The Jordan–Wigner solution of the XY model on an open chain of six sites

Each site has a spin ½ with Pauli matrices X, Y, Z, and a string is a product of these. Enclose the lowest eigenvalue E₀ of
  (a) H = −X₁X₂ − X₂X₃ − X₃X₄ − X₄X₅ − X₅X₆ − Y₁Y₂ − 2Y₂Y₃ − 2Y₃Y₄ − 2Y₄Y₅ − Y₅Y₆
  (b) H = −3X₁X₂ − X₂X₃ + 2X₃X₄ − 3X₄X₅ − X₅X₆ + 2Y₁Y₂ − Y₂Y₃ − 3Y₃Y₄ + 2Y₄Y₅ + 2Y₅Y₆

Bounds, including intermediate ones, are rounded outwards (lower ones down, upper ones up). Percentages come from the rounded numbers as printed.

(a) Let aⱼ = Z₁⋯Zⱼ₋₁Xⱼ and bⱼ = Z₁⋯Zⱼ₋₁Yⱼ, which all anticommute and square to 1. Then X₁X₂ = ia₂b₁, X₂X₃ = ia₃b₂, X₃X₄ = ia₄b₃, X₄X₅ = ia₅b₄, X₅X₆ = ia₆b₅, Y₁Y₂ = ia₁b₂, Y₂Y₃ = ia₂b₃, Y₃Y₄ = ia₃b₄, Y₄Y₅ = ia₄b₅, Y₅Y₆ = ia₅b₆. So H = Σ Mⱼₖ iaⱼbₖ. Rotating the a's and the b's separately makes M diagonal, so the levels are Σ ±ε over its singular values ε.

Here M = [[0, −1, 0, 0, 0, 0], [−1, 0, −2, 0, 0, 0], [0, −1, 0, −2, 0, 0], [0, 0, −1, 0, −2, 0], [0, 0, 0, −1, 0, −1], [0, 0, 0, 0, −1, 0]] and MMᵀ = [[1, 0, 1, 0, 0, 0], [0, 5, 0, 2, 0, 0], [1, 0, 5, 0, 2, 0], [0, 2, 0, 5, 0, 2], [0, 0, 2, 0, 2, 0], [0, 0, 0, 2, 0, 1]], with characteristic polynomial x⁶ − 19x⁵ + 127x⁴ − 353x³ + 376x² − 120x + 4 = (x³ − 8x² + 12x − 4)(x³ − 11x² + 27x − 1). Its roots x = ε² give
  0.68 < ε < 0.69, where x³ − 8x² + 12x − 4 goes from about −0.063 to 0.0077
  1.17 < ε < 1.18, where it goes from about 0.00087 to −0.10
  2.48 < ε < 2.49, where it goes from about −0.16 to 1.2
  0.19 < ε < 0.2, where x³ − 11x² + 27x − 1 goes from about −0.040 to 0.062
  1.9 < ε < 1.91, where it goes from about 0.16 to −0.35
  2.7 < ε < 2.71, where it goes from about −1.3 to 0.11
The lowest level is at least −0.2 − 0.69 − 1.18 − 1.91 − 2.49 − 2.71 = −9.18 and at most −9.120.

So −9.180 ≤ E₀ ≤ −9.120, and the gap 2ε to the next level is at least 0.38. The term-by-term bound, −13, is 42% deeper than this lower bound.

(b) Here M = [[0, 2, 0, 0, 0, 0], [−3, 0, −1, 0, 0, 0], [0, −1, 0, −3, 0, 0], [0, 0, 2, 0, 2, 0], [0, 0, 0, −3, 0, 2], [0, 0, 0, 0, −1, 0]] and MMᵀ = [[4, 0, −2, 0, 0, 0], [0, 10, 0, −2, 0, 0], [−2, 0, 10, 0, 9, 0], [0, −2, 0, 8, 0, −2], [0, 0, 9, 0, 13, 0], [0, 0, 0, −2, 0, 1]], with characteristic polynomial x⁶ − 46x⁵ + 740x⁴ − 5213x³ + 16038x² − 17892x + 5184 = (x³ − 27x² + 137x − 144)(x³ − 19x² + 90x − 36). Its roots x = ε² give
  1.19 < ε < 1.2, where x³ − 27x² + 137x − 144 goes from about −1.3 to 0.28
  2.19 < ε < 2.2, where it goes from about 2.3 to −0.031
  4.55 < ε < 4.56, where it goes from about −6.8 to 21
  0.66 < ε < 0.67, where x³ − 19x² + 90x − 36 goes from about −0.32 to 0.66
  2.68 < ε < 2.69, where it goes from about 0.78 to −0.72
  3.36 < ε < 3.37, where it goes from about −2.7 to 0.32
The lowest level is at least −0.67 − 1.2 − 2.2 − 2.69 − 3.37 − 4.56 = −14.69 and at most −14.630.

So −14.690 ≤ E₀ ≤ −14.630, and the gap 2ε to the next level is at least 1.32. The term-by-term bound, −20, is 36% deeper than this lower bound.